Hydrogen in a hard sphere with an axial octupole and a magnetic field

In atomic units and without spin, H = ½(p + A)² − 1/r + 0.01(2z³ − 3x²z − 3y²z), with A = 0.1(−y, x, 0), in the continuum ball r < 4, with ψ = 0 at its wall. Enclose E, the lowest level with L_z = −2. Levels are counted within that sector.

Bounds are rounded outwards (lower ones and floors down, upper ones up). Gaps come from the printed numbers.

Split off U = 0.01(2z³ − 3x²z − 3y²z) + 0.005(x² + y²), which is at least −1.28 in the ball. The rest, including 0.1L_z, separates, and local energies bound its first levels:
level | orbital | at least | with U = −1.28
1 | 3d | 0.4213 | −0.8587
2 | 4f | 0.9430 | −0.3370
3 | 5g | 1.5299 | 0.2499
4 | 4d | 1.8684 | 0.5884
5 | 6h | 2.1869 | 0.9069
6 | 5f | 2.7223 | 1.4423

Try f = r²(4 − r)Y(2, −2), where Y(ℓ, m) are normalized spherical harmonics with Condon–Shortley signs.
  (2z³ − 3x²z − 3y²z)Y(2, −2) = r³[−(4√7/21)Y(3, −2) + (10√77/231)Y(5, −2)], and ⟨r³⟩ = 1344/55.
  (x² + y²)Y(2, −2) = r²[(6/7)Y(2, −2) − (2√3/21)Y(4, −2)], and ⟨r²⟩ = 448/55.
With ⟨½p²⟩ = 9/8 and ⟨1/r⟩ = 3/8, E ≤ 1.125 − 0.375 − 0.2 + 48/1375 ≤ 0.5850, and the variance is 0.6158. Temple's bound E ≥ ⟨H⟩ − variance/(ρ − ⟨H⟩) needs a floor ρ under level 2 but above ⟨H⟩, and −0.3370 is too low.

To raise it, replace U by sU − 1.28(1 − s), so that every level rises with s. A floor ρ for one level then stays valid at larger s. There, each negative root of (H − ρ)v = μ(H − ρ)²v in a basis gives a floor ρ + 1/μ for one of the levels below (Lehmann). With 105 polynomials, and each s chosen beforehand from their Ritz values:
s | floor used | new floors, from level 1 | seconds, given the matrices
0.35 | 1.4423 for level 6 | −0.4036, 0.1205, 0.7054, 1.0429, 1.3640 | 0.006
0.55 | 1.3640 for level 5 | −0.1461, 0.3825, 0.9648, 1.3006 | 0.005
0.75 | 1.3006 for level 4 | 0.1096, 0.6449, 1.2235 | 0.005
1 | 1.2235 for level 3 | 0.4268, 0.9733 | 0.004
With ρ = 0.9733 as the floor for level 2, the single function f gives about 0.58491 − 0.6158/0.3884, so E ≥ −1.1. Three orthogonal functions, each normalized, do better:
function | row of H | row of H² | coefficient
r²(4 − r)Y(2, −2) | 0.5849, 0.5102, −0.1328 | 0.95796, 3.01103, −0.32458 | 30
r²(4 − r)(r − 14/5)Y(2, −2) | 0.5102, 2.3845, −0.0824 | 3.01103, 12.64352, −0.52606 | −7
r³(4 − r)Y(3, −2) | −0.1328, −0.0824, 1.2058 | −0.32458, −0.52606, 3.06543 | 1
That mixture has ⟨H⟩ ≈ 423.3579/950 ≈ 0.44564, ⟨H²⟩ ≈ 208.01935/950 ≈ 0.218968 and variance 0.02037, so 0.407 ≤ E ≤ 0.446.

Lehmann's lower bound is Temple's for the best mixture. Here it and Ritz's upper bound use polynomials in r, x, y and z that vanish at the wall, and Δ ≈ 0.546 is the distance to level 2.
degree | functions | Lehmann from 0.9733 | Ritz | gap/Δ | seconds, given the matrices
3 | 1 | −1.1 | 0.6 | 3.1 | 0.003
4 | 3 | 0.407 | 0.436 | 0.053 | 0.004
5 | 6 | 0.415 | 0.431 | 0.029 | 0.004
6 | 10 | 0.4204 | 0.4280 | 0.014 | 0.004
7 | 15 | 0.42653 | 0.42695 | 7.7e-4 | 0.004
9 | 28 | 0.426813 | 0.426881 | 1.2e-4 | 0.004
11 | 45 | 0.42687586 | 0.42687627 | 7.5e-7 | 0.005
The first floor, −0.3370, is below E itself.

The best function has ⟨2z³ − 3x²z − 3y²z⟩ ≈ −4.46 (f has 0) and ⟨x² + y²⟩ ≈ 5.68 (f has 6.98), and its largest weights are 0.9643 on Y(2, −2), 0.0336 on Y(3, −2), 0.0019 on Y(5, −2), 1.1e-4 on Y(4, −2) and 6.6e-5 on Y(6, −2) (uncertified).

Scaling the applied fields:
factor | steps in s | level 2's floor before | after | lower | upper
0.1 | 1 | 0.9950 | 1.1233 | 0.601405 | 0.601406
0.3 | 1 | 0.6990 | 1.0858 | 0.561804 | 0.561805
0.7 | 2 | 0.1070 | 0.9723 | 0.483917 | 0.483918
1 | 4 | −0.3370 | 0.9733 | 0.426875 | 0.426877
1.3 | 5 | −0.7810 | 0.9334 | 0.371313 | 0.371314